Bounds from concavity in the Hubbard model on the trimerized chain at n = 1

Spin-½ electrons move on an infinite one-dimensional lattice with sites A, B and C in each cell. Each cell's bonds, with the far end's cell offset in brackets, are of two types:
  α (in trimers): A–B, B–C, with t = 1
  β (between trimers): C–A(1), with t = 0.7
Each site has two bonds.

  H = −Σ_bonds t T_ij + Σ_sites (U/2) q_i²,

with T_ij = Σ_σ (c†_iσ c_jσ + h.c.) and q_i = n_i − 1. Here U = 10. There is n = 1 electron per site, and e is the ground-state energy per site. What do energy bounds at other values of U prove about w = ⟨∂H/∂U⟩ per site, in any ground state at U = 10?

Bounds on e and w are rounded outwards (lower ones down, upper ones up). Gaps come from the printed numbers.

Here w = (1/3)⟨q_i² on A and C⟩ + (1/6)⟨q_i² on B⟩, averaged over equivalent terms. The ground state at U = 10 is a trial state at any other U, so e(U) ≤ e(10) + (U − 10)w. A lower bound at a larger U therefore limits w from below, and one at a smaller U from above.

Lower bounds come from Anderson's argument. In a symmetry-averaged state equivalent terms have equal means, so one cell of H has the same mean as any cluster operator h with the same total coefficient for each type of term. That mean is at least the lowest level of h over all particle numbers. The equivalent sites are A ~ C. The coefficients are optimized on the sites B0 C0 A1 B1, and then on B0 C0 A1 B1 C1 A2 B2, there with T_ij and S_i·S_j allowed on further pairs (S_i the spin at i), in 0.9 s a point. Sites are named by position, so B1 is site B of cell 1. Upper bounds are from matrix-product states of bond dimension up to 56. The gap between the two is given relative to the energy that the upper bound gains over uncorrelated sites, filled at random so as to minimize just the on-site terms. These have energy 0.

At U = 10, with sites numbered from 1 as listed, the coefficients on four sites round to
  h = −2(T_12 + T_34)/2 − 0.7 T_23 + 10(q_2² + q_3²)/2 + 5(q_1² + q_4²)/2.
With 0, 1, 2, … electrons the lowest levels are about 15.00, 9.01, 4.08, 1.44, −1.060, 1.44, 4.08, 9.01, 15.00. The proved minimum gives e ≥ −1.0596/3 = −0.3532.

At U = 20, the coefficients on four sites round to
  h = −2(T_12 + T_34)/2 − 0.7 T_23 + 20(q_2² + q_3²)/2 + 10(q_1² + q_4²)/2.
The levels are about 30.00, 19.13, 9.51, 4.46, −0.553, 4.46, 9.51, 19.13, 30.00. The proved minimum gives e ≥ −0.5529/3 = −0.1843.

The table's other lower bounds, including all those on 7 sites, come from separate certificates that are not shown. Unless stated otherwise, what follows uses the better lower bound in each row.
U | lower bound, 4 sites | lower bound, 7 sites | upper bound | gap
0 | −1.4127 | −1.1850 | – | –
2.5 | −0.9105 | −0.6852 | – | –
5 | −0.6178 | −0.4254 | −0.4141 | 2.7%
7.5 | −0.4527 | −0.3003 | – | –
10 | −0.3532 | −0.2305 | −0.2258 | 2.1%
15 | −0.2429 | −0.1564 | – | –
20 | −0.1843 | −0.1181 | −0.1158 | 2.0%
30 | −0.1240 | −0.0791 | – | –
40 | −0.0933 | −0.0595 | – | –

The chords from U = 10 are:
  to 0: w ≤ (−0.2258 + 1.1850)/10 ≤ 0.096
  to 2.5: w ≤ (−0.2258 + 0.6852)/7.5 ≤ 0.062
  to 5: w ≤ (−0.2258 + 0.4254)/5 ≤ 0.040
  to 7.5: w ≤ (−0.2258 + 0.3003)/2.5 ≤ 0.030
  to 15: w ≥ (−0.1564 + 0.2258)/5 ≥ 0.013
  to 20: w ≥ (−0.1181 + 0.2258)/10 ≥ 0.010
  to 30: w ≥ (−0.0791 + 0.2258)/20 ≥ 0.007
  to 40: w ≥ (−0.0595 + 0.2258)/30 ≥ 0.005
So 0.013 ≤ w ≤ 0.030, from U = 15 and 7.5. The trial state has 0.021 (uncertified). With four sites the range is 0.005 to 0.079.

At U = 5 the best chords go to 7.5 and 2.5: w ≥ (−0.3003 + 0.4141)/2.5 ≥ 0.045 and w ≤ (−0.4141 + 0.6852)/2.5 ≤ 0.109, against 0.066 in the trial state.
At U = 20 the best chords go to 30 and 15: w ≥ (−0.0791 + 0.1158)/10 ≥ 0.003 and w ≤ (−0.1158 + 0.1564)/5 ≤ 0.009, against 0.006 in the trial state.
Thus w falls by at least 0.036 from U = 5 to 20. Concavity also fills in the table: e(12.5) is at least the average of −0.2305 and −0.1564, so at least −0.1935, and at most −0.2258 + 2.5 × (0.030) ≤ −0.1508.